Blume–Capel model on the centred rectangular lattice, with J₁, J₂, J₃, J₄, h and D

The infinite centred rectangular lattice consists of the integer points (x, y) with x + y even, with metric R² = x² + 2y². Each site has a spin S = 0 or ±1, and H = Σ J SᵢSⱼ + Σ D Sᵢ² − Σ h Sᵢ, counting each pair once, with couplings labelled by symmetry class.

class | R² | example | pairs per site
1 | 3 | (0,0) to (1,1) | 2
2 | 4 | (0,0) to (2,0) | 1
3 | 8 | (0,0) to (0,2) | 1
4 | 11 | (0,0) to (3,1) | 2

Bound the ground-state energy per site, E₀, for (J₁, J₂, J₃, J₄, h, D) = (−12, 12, −4, 12, 14, 7), (4, 1, 1, −2, 1, 1) and (3, 2, 1, 1, 20, 5).

With spatial averages M = ⟨S⟩, Q = ⟨S²⟩ and C = ⟨SᵢSⱼ⟩, the energy per site is E = 2J₁C₁ + J₂C₂ + J₃C₃ + 2J₄C₄ − hM + DQ. An inequality that holds in every state of a small cluster can be averaged over all the cluster's symmetry images. That makes it a linear constraint on these moments in any configuration, periodic or not. Below, a, b, c, … are the values on a cluster's sites, in order, and brackets give the classes of their pairs. Each step adds a constraint that the last optimum violates, and minimizes E again. The steps were picked from a wider search, with the final certificate known.

For (−12, 12, −4, 12, 14, 7), E = −14M + 7Q − 24C₁ + 12C₂ − 4C₃ + 24C₄. Term by term, E ≥ −78 at the moments (M, Q, C₁, C₂, C₃, C₄) = (1, 0, 1, −1, 1, −1).
On the site a (0,0), the integer N = a has ⟨N⟩ = M and ⟨N²⟩ = Q, so N(N−1) ≥ 0 gives L₁ = −M + Q ≥ 0. It was −1 at the last optimum; now linear programming gives E ≥ −71 at (1, 1, 1, −1, 1, −1).
On (0,0), (3,1) [in class 4], (a+b)(a+b−1) ≥ 0 gives L₂ = −M + Q + C₄ ≥ 0. It was −1; now E ≥ −57 at (0, 1, 1, −1, 1, −1).
On the triangle a (0,0), b (2,0), c (1,1) [ac, bc in class 1; ab in 2], (a+b−c)(a+b−c−1) ≥ 0 gives L₃ = −M + 3Q − 4C₁ + 2C₂ ≥ 0. It was −3; now E ≥ −39 at (0, 1, 1, 1/2, 1, −1).
On the sites of L₃, ab − ac − bc ≥ −1 in all 3³ states, so L₄ = 1 − 2C₁ + C₂ ≥ 0. It was −1/2; now E ≥ −33 at (0, 1, 1, 1, 1, −1).
The certificate is E + 33 = 14L₂ + 12L₄ + 7(1 − Q) + 4(1 − C₃) + 10(1 + C₄), in which no term is negative. From above, a search of periodic cells suggests S = −1 where x ≡ 0, 1, 2 mod 6; otherwise S = +1 (6-site cell). Per cell SᵢSⱼ sums to 4 over 12, −2 over 6, 6 over 6 and −12 over 12 pairs, and the moments are (0, 1, 1/3, −1/3, 1, −1), so E₀ = −33.
Relative to the ordering energy (a uniformly random configuration’s energy minus this one’s), 14/3 + 33 = 113/3, the gap went 119%, 101%, 64%, 16%, 0, and dropping one constraint reopens it to 37% (L₂) or 16% (L₄). The simpler choice of S = +1 where x − y ≡ 0, 2 mod 8; otherwise S = 0 (4-site cell) has moments (1/2, 1/2, 3/8, 1/4, 1/4, 1/8), so the certificate's nonzero terms are L₂ = 1/8, L₄ = 1/2, 1 − Q = 1/2, 1 − C₃ = 3/4 and 1 + C₄ = 9/8, and it lies 14·(1/8) + 12·(1/2) + 7·(1/2) + 4·(3/4) + 10·(9/8) = 51/2 above the lower bound.

For (4, 1, 1, −2, 1, 1), E = −M + Q + 8C₁ + C₂ + C₃ − 4C₄. With L₁ to L₄, E ≥ −14 at (1, 1, −1, −1, −1, 1).
On (0,0), (1,1) [in class 1], (a+b)(a+b−1) ≥ 0 gives L₅ = −M + Q + C₁ ≥ 0. It was −1; now E ≥ −13 at (0, 1, −1, −1, −1, 1).
On the sites of L₃, (a+b+c)(a+b+c−1) ≥ 0 gives L₆ = −3M + 3Q + 4C₁ + 2C₂ ≥ 0. It was −3; now E ≥ −12 at (−1, 1, −1, −1, −1, 1).
On (0,0), (3,1), (0,2) [ac in 3; ab, bc in 4], −ab + ac − bc ≥ −1 in all 3³ states, so L₇ = 1 + C₃ − 2C₄ ≥ 0. It was −2; now E ≥ −10 at (−1, 1, −1, −1, 1, 1).
On the sites of L₃, ab + ac + bc ≥ −1 in all 3³ states, so L₈ = 1 + 2C₁ + C₂ ≥ 0. It was −2; now E ≥ −9 at (0, 1, −1, 1, 1, 1).
On (−2,0), (0,0), (1,1) [bc in 1; ab in 2; ac in 4], −ab − ac + bc ≥ −1 in all 3³ states, so L₉ = 1 + C₁ − C₂ − C₄ ≥ 0. It was −2; now E ≥ −16/3 at (1/3, 1, −2/3, 1/3, −1, 0).
The certificate is E + 16/3 = (1/3)L₆ + L₇ + (7/3)L₈ + 2L₉. Take S = −1 where x ≡ 0 mod 3; otherwise S = +1 (3-site cell). Per cell SᵢSⱼ sums to −2 over 6, −1 over 3, 3 over 3 and 6 over 6 pairs, and the moments are (1/3, 1, −1/3, −1/3, 1, 1), so E₀ = −16/3.
Relative to the ordering energy, 2/3 + 16/3 = 6, the gap went 144%, 128%, 111%, 78%, 61%, 0, and dropping one constraint reopens it to 5.6% (L₆), 33% (L₇), 78% (L₈) or 61% (L₉). The simpler choice of S = −1 where x ≡ 0 mod 2; otherwise S = +1 (2-site cell) has moments (0, 1, −1, 1, 1, −1), so the certificate's nonzero terms are L₆ = 1 and L₇ = 4, and it lies (1/3)·1 + 4 = 13/3 above the lower bound.

For (3, 2, 1, 1, 20, 5), E = −20M + 5Q + 6C₁ + 2C₂ + C₃ + 2C₄. With L₁ to L₉, E ≥ −16 at (1, 1, 0, 0, −1, 0).
On the sites of L₂, (a+b−1)(a+b−2) ≥ 0 gives L₁₀ = 1 − 3M + Q + C₄ ≥ 0. It was −1; now E ≥ −12 at (1, 1, 0, 0, 1, 1).
On (0,0), (2,0) [in class 2], (a+b−1)(a+b−2) ≥ 0 gives L₁₁ = 1 − 3M + Q + C₂ ≥ 0. It was −1; now E ≥ −78/7 at (5/7, 1, −2/7, 1/7, −5/7, 1/7).
On (0,0), (0,2) [in class 3], (a+b−1)(a+b−2) ≥ 0 gives L₁₂ = 1 − 3M + Q + C₃ ≥ 0. It was −6/7; now E ≥ −72/7 at (5/7, 1, −2/7, 1/7, 1/7, 1/7).
On the sites of L₂, −a − b + ab ≥ −1 in all 3² states, so L₁₃ = 1 − 2M + C₄ ≥ 0. It was −2/7; now E ≥ −39/4 at (3/4, 1, −1/4, 1/4, 1/4, 1/2).
On the sites of L₃, (a+b+c−1)(a+b+c−2) ≥ 0 gives L₁₄ = 2 − 9M + 3Q + 4C₁ + 2C₂ ≥ 0. It was −9/4; now E ≥ −48/7 at (3/7, 1, −4/7, 4/7, −5/7, −1/7).
On the sites of L₁₂, (a+b)(a+b−1) ≥ 0 gives L₁₅ = −M + Q + C₃ ≥ 0. It was −1/7; now E ≥ −41/6 at (1/2, 5/6, −1/3, 2/3, −1/3, 0).
On the rhombus a (1,−1), b (0,0), c (2,0), d (1,1) [ab, ac, bd, cd in 1; bc in 2; ad in 3], N = a+b+c+d has ⟨N⟩ = 4M and ⟨N²⟩ = 4Q + 8C₁ + 2C₂ + 2C₃, so (N−2)(N−3) ≥ 0 gives L₁₆ = 3 − 10M + 2Q + 4C₁ + C₂ + C₃ ≥ 0. It was −4/3; now E ≥ −6 at (3/4, 3/4, 3/8, 1/2, 1, 1/2).
The certificate is E + 6 = (3/2)L₁ + 2L₁₃ + (1/2)L₁₄ + L₁₆. Take S = +1 where x ≡ 0 mod 2; otherwise S = 0 (2-site cell). Per cell SᵢSⱼ sums to 0 over 4, 1 over 2, 1 over 2 and 0 over 4 pairs, and the moments are (1/2, 1/2, 0, 1/2, 1/2, 0), so E₀ = −6.
Relative to the ordering energy, 10/3 + 6 = 28/3, the gap went 107%, 64%, 55%, 46%, 40%, 9.2%, 8.9%, 0, and dropping one constraint reopens it to 2.7% (L₁₃), 5.4% (L₁₄) or 8.9% (L₁₆). Dropping just L₁ costs nothing. The simpler choice of S = +1 everywhere has moments (1, 1, 1, 1, 1, 1), so the certificate's nonzero terms are L₁₄ = 2 and L₁₆ = 1, and it lies (1/2)·2 + 1 = 2 above the lower bound.

The searches whose results were kept took 0.2 s.